Frustrating spins 1 on a polyhedron of 2 triangles and 4 quadrilaterals

All 7 sites have spin s = 1. H = Σ J Sᵢ·Sⱼ over 11 bonds:
J = 2 on 1–4, 2–3, 3–7, 4–5
J = 1 on 1–6, 2–6, 5–6, 6–7
J = x on 1–2, 3–4, 5–7
As x rises from 0, bound the first point x* at which the ground state's total spin changes.

Bounds are rounded outwards (lower ones down, upper ones up), and the intercepts and slopes of the states' lines are rounded up. Percentages come from the printed bounds.

Write H = A + xB. For x ≤ 0, Lieb–Mattis applies to the sublattices {1,2,5,7} and {3,4,6}, of spins 4×1 = 4 and 3×1 = 3, so S = 1. Let E be the lowest energy with S = 1, and F that of the other 7 sectors. Certified diagonalization (<0.1 s) gives, at x = 0:
S | multiplets | energy ≥ | slope ⟨B⟩ ≤
0 | 36 | −15.252 | −0.682
1 | 91 | −16.622 | 1.948
2 | 105 | −14.367 | 2.063
3 | 84 | −11.021 | 2.266
4 | 49 | −6.679 | 2.475
The 3 sectors left out have energy ≥ −1.447.

Split B into solvable pieces:
  S₁·S₂ ≥ −1×(1 + 1) = −2; likewise S₅·S₇
  S₃·S₄ ≥ −1×(1 + 1) = −2
So B ≥ −2×2 − 2 = −6. By Weyl, F ≥ −15.252 − 6x while E's state at x = 0 gives E ≤ −16.621 + 1.948x, so x* ≥ 1.369/7.948 ≥ 0.172.

E and F are concave, so they lie above their chords and below their states' lines ⟨A⟩ + x⟨B⟩. The spin holds while one of E's lines is under F's chords, and has changed once one of F's lines is under E's chords. A coarse scan first finds the spin changed at x = 1, so start there.
x = 1: E ≥ −15.791 with line −14.953 − 0.836x, and F ≥ −16.763 (S = 0) with line −14.375 − 2.387x.
  −16.621 + 1.948x minus F's chord is −1.369 at 0 and 2.09 at 1, so x* ≥ 1×1.369/3.459 ≥ 0.39.
  −14.375 − 2.387x minus E's chord is 2.247 at 0 and −0.971 at 1, so x* ≤ 1×2.247/3.218 ≤ 0.70.
x = 0.5: E ≥ −15.865 with line −16.342 + 0.956x, and F ≥ −15.789 (S = 0) with line −15.038 − 1.498x.
  [0, 0.5] is safe: at worst, at 0.5, −15.864 < −15.789.
  −16.342 + 0.956x minus F's chord is −0.075 at 0.5 and 1.377 at 1, so x* ≥ 0.5 + 0.5×0.075/1.452 ≥ 0.525.
  −15.038 − 1.498x minus E's chord is 0.078 at 0.5 and −0.745 at 1, so x* ≤ 0.5 + 0.5×0.078/0.823 ≤ 0.548.
x = 0.56: E ≥ −15.8124 with line −16.2509 + 0.7834x, and F ≥ −15.8813 (S = 0) with line −14.9814 − 1.6067x.
  −16.2509 + 0.7834x minus F's chord is −0.0702 at 0.5 and 0.069104 at 0.56, so x* ≥ 0.5 + 0.06×0.0702/0.139304 ≥ 0.5302.
  −14.9814 − 1.6067x minus E's chord is 0.08025 at 0.5 and −0.068752 at 0.56, so x* ≤ 0.5 + 0.06×0.08025/0.149002 ≤ 0.5324.
x = 0.531: E ≥ −15.8363 with line −16.297 + 0.8678x, and F ≥ −15.8354 (S = 0) with line −15.0101 − 1.5541x.
  [0.5, 0.531] is safe: at worst, at 0.531, −15.8361 < −15.8354.
  −16.297 + 0.8678x minus F's chord is −0.0007982 at 0.531 and 0.070268 at 0.56, so x* ≥ 0.531 + 0.029×0.0007982/0.0710662 ≥ 0.5313.
  −15.0101 − 1.5541x minus E's chord is 0.0009729 at 0.531 and −0.067996 at 0.56, so x* ≤ 0.531 + 0.029×0.0009729/0.0689689 ≤ 0.5315.

So 0.5313 ≤ x* ≤ 0.5315. The width is 0.038% of the lower end, and Weyl's bound reached 32% of that end. To first order in x, S = 0 would cross at (−15.252 + 16.622)/(1.948 + 0.682) ≈ 0.521. Classical spins start to cant near 0.314. Further diagonalization finds a ground state with S = 0 at x = 0.533, 1, 1.5 and 2; S = 1 at x = 3, 5 and 10.